The order of the levels of the Cornell potential for bottom–charm mesons

In the continuum in three dimensions, H = −0.4∇² + V(r), in GeV and GeV⁻¹, for a reduced mass of 1.25, with V(r) = −0.4/r + 0.15r. A level's label starts with its number of radial nodes plus one. In what order do the lowest levels come, and how short a proof does each step have?

Bounds are rounded outwards (lower ones down, upper ones up), and each staircase's heights away from the curve that it bounds, sometimes with an extra margin. Gaps between levels come from the printed numbers.

At a fixed energy ε, w = √r times the radial function obeys w″ = Qw in the variable ln r, with Q = (ℓ + ½)² + 2.5r²(V − ε). By Sturm's theorem its zeros count the sector's levels below ε, and raising Q can only remove zeros. So a staircase above Q can prove that one level is below ε, and a staircase below Q that the next is above. The table lists consecutive levels from a validated integration, with the running number of states, not counting spin. It then gives the uncertified kinetic energy, the gap to the next level, between the middles of their intervals and relative to the lower one's kinetic energy, a separating ε, and the fewest steps found for the two staircases, with at most 60 each and round radii.

level | E between | states | ⟨T⟩ | gap | ε | steps
1s | 0.2013 and 0.2014 | 1 | 0.291 | 117% | 0.44 | 5 + 3
1p | 0.5418 and 0.5419 | 4 | 0.292 | 44% | 0.58 | 16 + 11
2s | 0.6701 and 0.6702 | 5 | 0.351 | 28% | 0.74 | 18 + 12
1d | 0.7678 and 0.7679 | 10 | 0.336 | 37% | 0.81 | 12 + 9
2p | 0.8927 and 0.8928 | 13 | 0.383 | 17% | 0.94 | 22 + 19
1f | 0.9564 and 0.9565 | 20 | 0.383 | 13% | 0.97 | 31 + 51
3s | 1.0060 and 1.0061 | 21 | 0.434 | 15% | 1.05 | 41 + 32
2d | 1.0732 and 1.0733 | 26 | 0.425 | 12% | 1.1 | 33 + 11
1g | 1.1248 and 1.1249 | 35 | 0.430 | – | – | –

Two of these pairs of staircases are written out below. On a step of height ±k², let a be k times its length in ln r. Then y = w′/w becomes k(y + k tanh a)/(k + y tanh a) for +k², and k(y − k tan a)/(k + y tan a) for −k². A finite first step starts w at y = k, and the last step adds a zero if it's entered with y < −k. A wall is an infinitely high step, which starts w at zero or ends the count. Each row gives the radius where a step ends, its height (proved in interval arithmetic), a, the new y and the zeros so far. The proof itself uses unrounded a and y.

For 1p < 0.58, Q = 2.25 − r − 1.45r² + 0.375r³, and a staircase above Q must give at least one zero:
r | height | a | y | zeros
0.6 | 2.26 | – | 1.503 | 0
0.9 | 1.21 | 0.4460 | 1.249 | 0
1.15 | 0.45 | 0.1644 | 1.042 | 0
1.4 | −0.24 | 0.09637 | 0.8252 | 0
1.65 | −0.96 | 0.1610 | 0.5859 | 0
1.9 | −1.66 | 0.1818 | 0.3222 | 0
2.15 | −2.31 | 0.1879 | 0.03194 | 0
2.45 | −2.87 | 0.2213 | −0.3477 | 0
3.3 | −3.36 | 0.5459 | −1.652 | 0
3.7 | −2.3 | 0.1735 | −2.370 | 0
4.1 | −0.37 | 0.06244 | −3.183 | 0
4.5 | 2.56 | 0.1489 | −4.175 | 0
5 | 7.88 | 0.2958 | −5.883 | 0
5.7 | 18.89 | 0.5695 | −12.03 | 0
7.5 | 71.4 | 2.319 | 9.440 | 1
∞ | wall | – | – | 1

For 2s > 0.58, Q = 0.25 − r − 1.45r² + 0.375r³, and a staircase below Q must give at most one zero:
r | height | a | y | zeros
0.11 | 0.12 | – | 0.3464 | 0
0.24 | −0.07 | 0.2064 | 0.2284 | 0
0.39 | −0.34 | 0.2831 | 0.05275 | 0
0.56 | −0.7 | 0.3027 | −0.2045 | 0
0.77 | −1.21 | 0.3503 | −0.6506 | 0
1 | −1.83 | 0.3536 | −1.398 | 0
1.35 | −2.83 | 0.5049 | −4.305 | 0
4 | −5.7 | 2.593 | −1.354 | 1
4.7 | −2.96 | 0.2775 | −2.378 | 1
5.7 | 2.45 | 0.3019 | −3.459 | 1
∞ | 16.88 | – | k ≈ 4.109 | 1

For 1d < 0.81, Q = 6.25 − r − 2.025r² + 0.375r³, and a staircase above Q must give at least one zero:
r | height | a | y | zeros
1.25 | 6.26 | – | 2.502 | 0
1.75 | 2.57 | 0.5394 | 1.861 | 0
2.1 | 0.31 | 0.1015 | 1.433 | 0
2.45 | −1.3 | 0.1758 | 1.006 | 0
2.8 | −2.84 | 0.2250 | 0.5456 | 0
3.2 | −4.19 | 0.2733 | −0.02633 | 0
4.4 | −5.39 | 0.7393 | −2.166 | 0
4.9 | −3.15 | 0.1910 | −3.284 | 0
5.5 | 1.89 | 0.1588 | −4.917 | 0
6.3 | 13.35 | 0.4962 | −8.477 | 0
7.9 | 56.86 | 1.707 | 26.99 | 1
∞ | wall | – | – | 1

For 2p > 0.81, Q = 2.25 − r − 2.025r² + 0.375r³, and a staircase below Q must give at most one zero:
r | height | a | y | zeros
0.63 | 0.9 | – | 0.9487 | 0
0.97 | −0.3 | 0.2364 | 0.5763 | 0
1.35 | −1.9 | 0.4557 | −0.08232 | 0
1.75 | −3.7 | 0.4992 | −1.158 | 0
2.25 | −6 | 0.6156 | −4.343 | 0
5.1 | −10.3 | 2.626 | −1.429 | 1
5.9 | −5.8 | 0.3509 | −2.953 | 1
6.9 | 2.8 | 0.2620 | −4.606 | 1
∞ | 22.1 | – | k ≈ 4.701 | 1